A spin-5 Bose gas with collision energies 2, 1, 6, 4, 0, 7: bounds for all particle numbers

N bosons of spin f = 5 share one spatial mode, so each has 11 states. With n_F the number of pairs of total spin F = 0, 2, 4, 6, 8, 10,
H = 2 n₀ + n₂ + 6 n₄ + 4 n₆ + 7 n₁₀.
Bound the ground-state energy E_N for every N, and the energy per pair e = lim 2E_N/N².

Bounds are rounded outwards (lower ones down, upper ones up), and the certificate's constant and x_F terms down. Gaps and percentages come from the printed numbers.

The energy per pair is linear in the fractions x_F of pairs with each F, and any condensate bounds it from above. In one Zeeman state the x_F are squared Clebsch–Gordan coefficients, and the energies are about 7 for |5⟩, 3.684 for |4⟩, 4.243 for |3⟩, 4.788 for |2⟩, 4.063 for |1⟩ and 4.030 for |0⟩. The lowest has x = (0, 0, 0, 0, 9/19, 10/19). Among all superpositions of two Zeeman states, the following have the two lowest interior minima. The state √p |4⟩ + √(1 − p) |−3⟩ has at most (70/19) p² + (6853/1615) (1 − p)² + 4.3839 p(1 − p), which is at most 3.056 at p = 0.579. The state √p |3⟩ + √(1 − p) |−1⟩ has at most (6853/1615) p² + 4.0635 (1 − p)² + 4.3482 p(1 − p), which is at most 3.162 at p = 0.477. Varying all 11 amplitudes gives e ≤ 2.906, with x ≈ (0.0015, 0.1730, 0.0020, 0.2924, 0.3100, 0.2211).

For k = 1, …, 10, the rank-k multipole's square, N + 2 Σ R_k(F) n_F with the 6j symbol R_k(F) = 11{5 5 F; 5 5 k}, isn't negative. So G_k = Σ R_k(F) x_F ≥ −1/(N − 1), which tends to 0. Minimizing over the x_F under such conditions bounds e from below. Start from e ≥ 0 at x₈ = 1, and each time impose the violated one that gains most. Only the closest runners-up are named, and bounds come from the unrounded minima.
1. G₃ = (−2730 x₀ − 1232 x₂ + 805 x₄ + 1036 x₆ − 924 x₈ + 900 x₁₀)/2730 is −22/65 there. Imposing G₃ ≥ 0 gives e ≥ 1.885, at x₆ = 33/70 and x₈ = 37/70. In its place, G₂ (which was −0.45) would give 0.385.
2. G₂ = (390 x₀ + 277 x₂ + 60 x₄ − 149 x₆ − 174 x₈ + 225 x₁₀)/390 is −0.416 there. Imposing G₂ ≥ 0 gives e ≥ 2.466, at x₂ ≈ 0.357, x₆ ≈ 0.527 and x₈ ≈ 0.116. In its place, G₁ (which was −0.036) would give 1.992.
3. G₁ = (−30 x₀ − 27 x₂ − 20 x₄ − 9 x₆ + 6 x₈ + 25 x₁₀)/30 is −0.456 there. Imposing G₁ ≥ 0 gives e ≥ 2.891, at x₂ ≈ 0.175, x₆ ≈ 0.294, x₈ ≈ 0.311 and x₁₀ ≈ 0.220. In its place, G₆ (which was −0.15) would give 2.847.
All 10 now hold. As Σ x_F = 1,
2 x₀ + x₂ + 6 x₄ + 4 x₆ + 7 x₁₀ ≥ 2.8914 + 6.012 G₃ + 2.338 G₂ + 0.9326 G₁ + 3.7152 x₀ + 1.5978 x₄,
so for every N, 2.8914 N(N − 1) − 9.2826 N ≤ 2E_N ≤ 2.906 N(N − 1). This certificate is rounded.

Unrounded, the best condensate has, for k ≤ 8, G₁ ≈ 0, G₂ ≈ 0.0021, G₃ ≈ 0, G₄ ≈ 0.15, G₅ ≈ 0.057, G₆ ≈ 0.019, G₇ ≈ 0.24, G₈ ≈ 0.041. With its energy rounded up to 2.906, the excess of 0.0146 over 2.8914 comes from the certificate's terms (multiplier times value in the unrounded state), led by 3.7152·0.00147 for x₀ (37%), 2.338·0.00214 for G₂ (34%) and 1.5978·0.00203 for x₄ (22%). The other 7% is rounding.

Any q of the bosons have at least the q-particle ground energy, so that energy per pair also bounds e. It can be taken for the plain H, or after subtracting the best multiples of the G_k.
q | levels | e ≥, plain | e ≥, with G_k | gap | time
2 | 6 | 0.000 | 2.891 | 1.5% | 1 ms
3 | 18 | 1.266 | 2.891 | 1.5% | 0.1 s
4 | 55 | 1.617 | 2.891 | 1.5% | 0.3 s
6 | 338 | 1.998 | 2.891 | 1.5% | 1 s
Gaps are shares of 130/33 − 2.906, the gain over the mean pair energy. So 2.891 ≤ e ≤ 2.906. With the energy capped at that upper bound, the linear program proves that the optimal condensate has x₀ ≤ 0.004 and a spin per boson, √(30 G₁), of at most 0.68.

At finite N, the bounds on E_N are:
N | ≥ (same certificate) | ≥ (linear program at this N) | ≤ (diagonalization) | ≤ (condensate)
5 | 5.7 | 7.5 | 19.7 | 29.1
6 | 15.5 | 16.4 | 30.0 | 43.6
8 | 43.8 | 43.8 | 66.5 | 81.4
9 | 62.3 | 62.3 | 88.4 | 104.7
12 | 135.1 | 135.1 | 170.2 | 191.8